³²S in Elliott's model with Majorana exchange, spin–orbit coupling and pairing: Casimir bounds

³²S is modelled as eight protons and eight neutrons in the sd shell, a finite basis of six oscillator orbitals, outside ¹⁶O. In MeV,
H = −0.02 Q·Q − 0.5 M − 2 Σl·s − 0.4 P,
where Q = Σ √(16π/5) r²Y₂ is Elliott's quadrupole operator within the shell (oscillator length 1), M sums the exchange of positions over all pairs, Σl·s is the spin–orbit coupling, and P is isovector pairing, which has the eigenvalue 6 on one fully coherent L = S = 0 pair. Bound the ground-state energy E.

Bounds are rounded outwards (lower ones down, upper ones up). Gaps come from the printed numbers.

E is at least the sum of the terms' separate minima, which group theory bounds. Q·Q = 4C − 3L(L + 1) ≤ 4C, with the SU(3) Casimir C = λ² + μ² + λμ + 3λ + 3μ. The orbital symmetry is a Young diagram of 16 boxes, with at most four columns (for the four spin–isospin states). Its greatest C comes from giving its rows to orbitals (n_z, n_x, n_y) in an extreme order, with λ = Σ(n_z − n_x) and μ = Σ(n_x − n_y). For [4 4 4 4],
4·(2,0,0) + 4·(1,1,0) + 4·(1,0,1) + 4·(0,2,0) = (16, 12, 4), so (λ, μ) = (4, 8) and C = 148.
M is fixed by the diagram, as pairs in a row minus pairs in a column: 24 − 24 = 0.
The best eight of the 13 diagrams are:
diagram | quanta | (λ, μ) | C | M | −0.08 C − 0.5 M
[4 4 4 4] | (16, 12, 4) | (4, 8) | 148 | 0 | −11.84
[4 4 4 3 1] | 4·(2,0,0) + 4·(1,1,0) + 4·(0,2,0) + 3·(1,0,1) + (0,1,1) = (15, 13, 4) | (2, 9) | 136 | −4 | −8.88
[4 4 4 2 2] | 4·(2,0,0) + 4·(1,1,0) + 4·(0,2,0) + 2·(1,0,1) + 2·(0,1,1) = (14, 14, 4) | (0, 10) | 130 | −6 | −7.4
[4 4 3 3 2] | 4·(2,0,0) + 4·(1,1,0) + 3·(1,0,1) + 3·(0,2,0) + 2·(0,1,1) = (15, 12, 5) | (3, 7) | 109 | −8 | −4.72
[4 4 4 2 1 1] | 4·(2,0,0) + 4·(1,1,0) + 4·(0,2,0) + 2·(1,0,1) + (0,1,1) + (0,0,2) = (14, 13, 5) | (1, 8) | 100 | −8 | −4
[4 4 3 3 1 1] | 4·(2,0,0) + 4·(1,1,0) + 3·(1,0,1) + 3·(0,2,0) + (0,1,1) + (0,0,2) = (15, 11, 6) | (4, 5) | 88 | −10 | −2.04
[4 4 3 2 2 1] | 4·(2,0,0) + 4·(1,1,0) + 3·(0,2,0) + 2·(1,0,1) + 2·(0,1,1) + (0,0,2) = (14, 12, 6) | (2, 6) | 76 | −12 | −0.08
[4 3 3 3 3] | 4·(2,0,0) + 3·(1,1,0) + 3·(1,0,1) + 3·(0,2,0) + 3·(0,1,1) = (14, 12, 6) | (2, 6) | 76 | −12 | −0.08

Next, l·s is 1 in d5/2, 0 in s1/2 and −3/2 in d3/2. Filling in that order with protons and with neutrons, Σl·s ≤ 2·[6·1 + 2·0] = 12. The SO(5) quasi-spin Casimir gives P = (16 − v)(14 − v)/8 + [t(t + 1) − T(T + 1)]/2, when v nucleons of isospin t are unpaired. For T ≥ 0, its greatest values are 28 at (v, t, T) = (0, 0, 0), 25 at (0, 0, 2), 22 at (2, 1, 0), 21 at (2, 1, 1) and 20 at (2, 0, 1). Together, E ≥ −11.84 − 2·12 − 0.4·28 = −47.04 MeV.

The density-matrix conditions DQG (⟨O†O⟩ ≥ 0 for O quadratic in the nucleon operators) and T1, T2 (⟨O†O + OO†⟩ ≥ 0 for cubic O) treat the terms together. The caps Q·Q ≤ 592, M ≤ 0, Σl·s ≤ 12 and P ≤ 28 can be added to them. Gaps to the best upper bound are shares of the quadrupole energy's cap, 11.84 MeV, and the relaxations' means are uncertified.
method | bound | gap | ⟨Q·Q⟩ | ⟨M⟩ | ⟨Σl·s⟩ | ⟨P⟩ | time
separate minima | ≥ −47.04 | 155% | – | – | – | – | –
DQG | ≥ −30.63 | 16% | 450.38 | −3.55 | 6.95 | 23.70 | 50 ms
DQG, caps | ≥ −30.63 | 16% | 450.38 | −3.55 | 6.95 | 23.70 | 50 ms
DQG, T1, T2 | ≥ −29.17 | 4.1% | 287.43 | −5.34 | 9.08 | 19.84 | 0.8 s
DQG, T1, T2, caps | ≥ −29.17 | 4.1% | 287.43 | −5.34 | 9.08 | 19.84 | 0.9 s
Hartree–Fock | ≤ −25.95 | – | 97.60 | −9.60 | 12.00 | 12.00 | 60 ms
diagonalization | ≤ −28.69 | – | 233.75 | −6.37 | 9.82 | 18.91 | 2 s

With T1 and T2, the caps add nothing to these digits. In the best trial state, the terms fall short of their caps by 0.02·(592 − 233.75) ≈ 7.17 MeV (Q·Q), 0.5·(0 − (−6.37)) ≈ 3.19 MeV (M), 2·(12 − 9.82) ≈ 4.36 MeV (Σl·s) and 0.4·(28 − 18.91) ≈ 3.64 MeV (P). In all, −29.17 ≤ E ≤ −28.69 MeV, with the lower bound from the row for DQG, T1 and T2, whose own certificate isn't printed.